The order of the levels of a Cornell potential with a softened coupling for bottom–charm mesons

In the continuum in three dimensions, H = −0.4∇² + V(r), in GeV and GeV⁻¹, for a reduced mass of 1.25, with V(r) = −0.6(1 − e^(−r))/r + 0.16r. A level's label starts with its number of radial nodes plus one. In what order do the lowest levels come, and how short a proof does each step have?

Bounds are rounded outwards (lower ones down, upper ones up), and each staircase's heights away from the curve that it bounds, sometimes with an extra margin. Gaps between levels come from the printed numbers.

At a fixed energy ε, the reduced radial function obeys w″ = Qw, with Q = ℓ(ℓ + 1)/r² + 2.5(V − ε). By Sturm's theorem its zeros count the sector's levels below ε, and raising Q can only remove zeros. So a staircase above Q can prove that one level is below ε, and a staircase below Q that the next is above. The table lists consecutive levels from a validated integration, with the running number of states, not counting spin. It then gives the uncertified kinetic energy, the gap to the next level, between the middles of their intervals and relative to the lower one's kinetic energy, a separating ε, and the fewest steps found for the two staircases, with at most 60 each and round radii.

level | E between | states | ⟨T⟩ | gap | ε | steps
1s | 0.2257 and 0.2258 | 1 | 0.228 | 129% | 0.4 | 4 + 2
1p | 0.5195 and 0.5196 | 4 | 0.300 | 58% | 0.61 | 9 + 9
2s | 0.6926 and 0.6927 | 5 | 0.344 | 18% | 0.72 | 28 + 11
1d | 0.7541 and 0.7542 | 10 | 0.358 | 40% | 0.83 | 9 + 10
2p | 0.8968 and 0.8969 | 13 | 0.398 | 15% | 0.93 | 30 + 13
1f | 0.9556 and 0.9557 | 20 | 0.411 | 21% | 1 | 12 + 20
3s | 1.0420 and 1.0421 | 21 | 0.439 | 9.2% | 1.06 | 56 + 34
2d | 1.0822 and 1.0823 | 26 | 0.449 | 12% | 1.11 | 33 + 11
1g | 1.1360 and 1.1361 | 35 | 0.460 | – | – | –

Three of these pairs of staircases are written out below. On a step of height ±k², let a be k times its length. Then y = w′/w becomes k(y + k tanh a)/(k + y tanh a) for +k², and k(y − k tan a)/(k + y tan a) for −k². w starts at zero, and the last step adds a zero if it's entered with y < −k. A wall is an infinitely high step, which starts w at zero or ends the count. Each row gives the radius where a step ends, its height (proved in interval arithmetic), a, the new y and the zeros so far. The proof itself uses unrounded a and y.

For 1p < 0.61, Q = 2/r² − 1.5/r − 1.525 + 0.4r + 1.5e^(−r)/r, and a staircase above Q must give at least one zero:
r | height | a | y | zeros
0.5 | wall | – | ∞ | 0
0.92 | 5.495 | 0.9845 | 3.105 | 0
1.35 | 0.226 | 0.2044 | 1.381 | 0
2.65 | −0.706 | 1.092 | −0.05718 | 0
3.2 | −0.499 | 0.3885 | −0.3582 | 0
3.8 | −0.252 | 0.3012 | −0.6606 | 0
4.7 | 0.13 | 0.3245 | −1.287 | 0
7.3 | 1.228 | 2.881 | 1.206 | 1
∞ | wall | – | – | 1

For 2s > 0.61, Q = −1.5/r − 1.525 + 0.4r + 1.5e^(−r)/r, and a staircase below Q must give at most one zero:
r | height | a | y | zeros
0.55 | −3.03 | 0.9574 | 1.225 | 0
1.05 | −2.46 | 0.7842 | −0.1907 | 0
2.5 | −2.04 | 2.071 | 1.947 | 1
3.1 | −1.08 | 0.6235 | 0.5110 | 1
3.6 | −0.75 | 0.4330 | 0.08691 | 1
4.2 | −0.5 | 0.4243 | −0.2203 | 1
4.9 | −0.2 | 0.3130 | −0.4342 | 1
6.2 | 0.13 | 0.4687 | −0.5842 | 1
∞ | 0.71 | – | k ≈ 0.8426 | 1

For 1d < 0.83, Q = 6/r² − 1.5/r − 2.075 + 0.4r + 1.5e^(−r)/r, and a staircase above Q must give at least one zero:
r | height | a | y | zeros
1.05 | wall | – | ∞ | 0
1.7 | 2.859 | 1.099 | 2.113 | 0
2.25 | −0.04 | 0.1100 | 0.9650 | 0
3.6 | −0.577 | 1.025 | −0.09278 | 0
4.2 | −0.406 | 0.3823 | −0.3707 | 0
4.9 | −0.168 | 0.2869 | −0.6706 | 0
5.9 | 0.204 | 0.4517 | −1.290 | 0
8.5 | 1.232 | 2.886 | 1.206 | 1
∞ | wall | – | – | 1

For 2p > 0.83, Q = 2/r² − 1.5/r − 2.075 + 0.4r + 1.5e^(−r)/r, and a staircase below Q must give at most one zero:
r | height | a | y | zeros
0.63 | 2.1 | 0.9130 | 2.006 | 0
1.05 | −0.77 | 0.3685 | 0.8853 | 0
3.4 | −1.44 | 2.820 | 1.704 | 1
4 | −0.97 | 0.5909 | 0.4828 | 1
4.4 | −0.72 | 0.3394 | 0.1525 | 1
4.8 | −0.55 | 0.2966 | −0.06977 | 1
5.2 | −0.38 | 0.2466 | −0.2315 | 1
5.8 | −0.21 | 0.2750 | −0.4208 | 1
6.6 | 0.04 | 0.1600 | −0.5840 | 1
∞ | 0.38 | – | k ≈ 0.6164 | 1

For 1f < 1, Q = 12/r² − 1.5/r − 2.5 + 0.4r + 1.5e^(−r)/r, and a staircase above Q must give at least one zero:
r | height | a | y | zeros
1.25 | wall | – | ∞ | 0
1.85 | 4.824 | 1.318 | 2.536 | 0
2.3 | 1.063 | 0.4640 | 1.444 | 0
2.7 | 0.102 | 0.1277 | 0.9428 | 0
3.1 | −0.292 | 0.2161 | 0.5959 | 0
4.3 | −0.473 | 0.8253 | −0.07690 | 0
4.8 | −0.369 | 0.3037 | −0.2783 | 0
5.3 | −0.234 | 0.2419 | −0.4635 | 0
5.9 | −0.048 | 0.1315 | −0.6836 | 0
6.8 | 0.26 | 0.4589 | −1.095 | 0
8.9 | 1.043 | 2.145 | 2.355 | 1
∞ | wall | – | – | 1

For 3s > 1, Q = −1.5/r − 2.5 + 0.4r + 1.5e^(−r)/r, and a staircase below Q must give at most two zeros:
r | height | a | y | zeros
0.41 | −4.01 | 0.8210 | 1.865 | 0
0.7 | −3.57 | 0.5479 | 0.4441 | 0
1 | −3.3 | 0.5450 | −0.5723 | 0
2 | −3.05 | 1.746 | 3.256 | 1
2.4 | −2.35 | 0.6132 | 0.8728 | 1
2.7 | −2.11 | 0.4358 | 0.1535 | 1
3.1 | −1.94 | 0.5571 | −0.6683 | 1
4.3 | −1.73 | 1.578 | 2.541 | 2
4.7 | −1.13 | 0.4252 | 0.9890 | 2
5 | −0.94 | 0.2909 | 0.5353 | 2
5.3 | −0.8 | 0.2683 | 0.2485 | 2
5.6 | −0.67 | 0.2456 | 0.04030 | 2
5.8 | −0.53 | 0.1456 | −0.06592 | 2
6 | −0.44 | 0.1327 | −0.1565 | 2
6.3 | −0.35 | 0.1775 | −0.2757 | 2
6.6 | −0.22 | 0.1407 | −0.3732 | 2
7 | −0.09 | 0.1200 | −0.4817 | 2
7.7 | 0.08 | 0.1980 | −0.6391 | 2
9 | 0.38 | 0.8014 | −0.7378 | 2
∞ | 0.93 | – | k ≈ 0.9644 | 2